Bose–Hubbard model on the stacked triangular lattice at fixed chemical potential: moment bootstrap

Each site of the infinite stacked triangular lattice (triangular layers directly above one another) holds any number of bosons, n = b†b. A site has 6 in-plane bonds and 2 interlayer bonds.
H = −Σ_in-plane (b_i†b_j + h.c.) − ¼ Σ_interlayer (b_i†b_j + h.c.) + 4 Σ n_i(n_i − 1).
Bound e, the lowest energy per site over all particle numbers.

Bounds and proved ranges are rounded outwards (lower ends down, upper ends up). Gaps come from the rounded bounds.

For a first lower bound, dropping (b_i − b_j)†(b_i − b_j) ≥ 0 from every bond leaves 4n(n − 1) − (13/2)n on each site. For n = 0, 1, 2, … this convex function starts 0, −13/2, −5, 9/2, so e ≥ −13/2.

Trial states give the upper bounds −3.661 from a mean-field product with ⟨n⟩ = 1.06 and |⟨b⟩| = 0.97; −3.688 from a product of clusters of 4 sites.

The bootstrap works with the moments of a large periodic lattice's ground state, which stays a ground state when averaged over the space group, complex conjugation and the global phase. Let 1 be a neighbour of site 0 across an in-plane bond and 2 be a neighbour across an interlayer bond, and average over the choices. Then
e = 4⟨b†²b²⟩ − 6⟨b₀†b₁⟩ − ½⟨b₀†b₂⟩.
Minimizing this under constraints that the ground state obeys gives a lower bound. For any operators O, the matrix ⟨O†O′⟩ is positive (positivity), and ⟨[H, O]⟩ = 0 (stationarity). As no O can lower the energy, the matrix G(O, O′) = ½⟨O†[H, O′] + O′†[H, O]⟩ is positive too (stability). For example,
G(b, b) = −8⟨b†²b²⟩ + 6⟨b₀†b₁⟩ + ½⟨b₀†b₂⟩
G(b†, b†) = 16⟨n⟩ + 8⟨b†²b²⟩ − 6⟨b₀†b₁⟩ − ½⟨b₀†b₂⟩
G(n, n) = 6⟨b₀†b₁⟩ + ½⟨b₀†b₂⟩
G(b², b²) = −8⟨b†²b²⟩ − 16⟨b†³b³⟩ + 12⟨b₀†²b₀b₁⟩ + ⟨b₀†²b₀b₂⟩
G(b†b², b†b²) = −8⟨b†²b²⟩ − 24⟨b†³b³⟩ − 8⟨b†⁴b⁴⟩ + 12⟨b₀†²b₀b₁⟩ + ⟨b₀†²b₀b₂⟩ + 6⟨b₀†³b₀²b₁⟩ + ½⟨b₀†³b₀²b₂⟩
G(b†², b†²) = 16 + 128⟨n⟩ + 104⟨b†²b²⟩ + 16⟨b†³b³⟩ − 24⟨b₀†b₁⟩ − 2⟨b₀†b₂⟩ − 12⟨b₀†²b₀b₁⟩ − ⟨b₀†²b₀b₂⟩
G(b, b†b²) = −8⟨b†²b²⟩ − 8⟨b†³b³⟩ + 6⟨b₀†²b₀b₁⟩ + ½⟨b₀†²b₀b₂⟩

The first rung is positivity for the operators 1, b₀², b₀³, and b, b† and n on site 0 and its 8 neighbours. Later rungs add stationarity and stability, which grow with the moments in use, and these groups of operators with their adjoints (not counting any that the first rung has):
hops (16 operators): b_i†b_j, n_j on bonds at site 0
cubics (82 operators): b_i, n_i b_i, n_i b_j, b_i†b_j² on the hops' bonds
pairs (33 operators): b_i², b_i b_j there
quartics (49 operators): b_i†²b_i², b_i†²b_i b_j, n_i n_j there
integers: ⟨O†(n₀ − m)(n₀ − m − 1)O′⟩ is positive, for m = 0…3 and O of degree 2 or less
Each dual certificate is checked in interval arithmetic. Its residual is controlled by a priori bounds ⟨b†ᵏbᵏ⟩ ≤ 1.9, 1.5, 1.8, 2.4, … for k = 1, 2, …, which follow from G(bᵏ, bᵏ) ≥ 0.

Each row keeps the earlier constraints. Where there was a choice, the first column shows the gap that each candidate would leave, and the best was taken. Gaps to −3.688 are relative to the size of the best trial state's hopping energy, which is 6.16.
gap if added | added | moments | largest matrix | e ≥ | gap | seconds (other candidates excluded)
– | first rung | 15 | 10 | −6.891 | 52% | 0.02
– | stationarity and stability | 27 | 10 | −6.891 | 52% | 0.03
hops 9.4%, cubics 9.9%, pairs 52%, quartics 38%, integers 46% | hops | 156 | 26 | −4.268 | 9.4% | 0.2
cubics 5.3%, pairs 6.6%, quartics 4.6%, integers 9.4% | quartics | 386 | 75 | −3.974 | 4.6% | 0.6
cubics 3.9%, pairs 4.6%, integers 4.4% | cubics | 1059 | 75 | −3.931 | 3.9% | 7
pairs 3.9%, integers 3.9% | pairs | 1059 | 75 | −3.930 | 3.9% | 8
– | integers | 1059 | 75 | −3.928 | 3.9% | 7
The last rung has 67 stationarity equations. Its gap is 6.8% without stability, 5.4% without hops, 5.3%* without quartics, 4.3% without cubics and still 3.9% without any one of pairs, integers or stationarity. An asterisk means that the solver stalled short of the optimum, and the entry is the best that was certified with those constraints or some of them.

Some optimal moments of the first and last rungs follow. They are uncertified, and quantities at an optimum use their unrounded values. Extremizing a moment on the last rung, with the energy held below the best trial state's, proves a range for it. A dash marks a first-rung moment that isn't in e, or a range that wasn't calculated.
moment | first rung | last rung | proved range
⟨n⟩ | 1.31 | 1.08 | 0.94 to 1.16
⟨b†²b²⟩ | 0.41 | 0.61 | 0.41 to 0.72
⟨b₀†b₁⟩ | 1.31 | 0.98 | 0.83 to 1.05
⟨b₀†b₂⟩ | 1.313 | 0.955 | –
⟨n₀n₁⟩ | – | 1.095 | –
⟨b†³b³⟩ | – | 0.174 | –
At the last optimum, G(b, b†b²)² ≤ G(b, b) G(b†b², b†b²) reads 1.27² ≤ 1.51 × 2.57. The bounds leave open whether the density is exactly 1. In all, −3.928 ≤ e ≤ −3.688. Fitted to the last rung's moments, the operator A ≈ b₀ + 0.56n₀b₀ − 0.2 Σ_in-plane b_j + 0.046 Σ_interlayer b_j + 0.016n₀ Σ_in-plane b_j − 0.012n₀ Σ_interlayer b_j − 0.083 Σ_in-plane n_j b_j + 0.011 Σ_interlayer n_j b_j has ⟨A†A⟩ = 0.000095 before rounding, against 1.1 for its first term alone, so its square is a nearly tight constraint.

With stationarity, stability, hops, quartics and cubics added, at other chemical potentials:
coefficient of Σ n | e ≥ | trial state's e | ⟨n⟩
4 | −0.73 | −0.60 | 0.32 to 0.58
2 | −2.05 | −1.84 | 0.64 to 0.89
−2 | −6.36 | −6.08 | 1.20 to 1.43
−4 | −9.32 | −9.00 | 1.47 to 1.70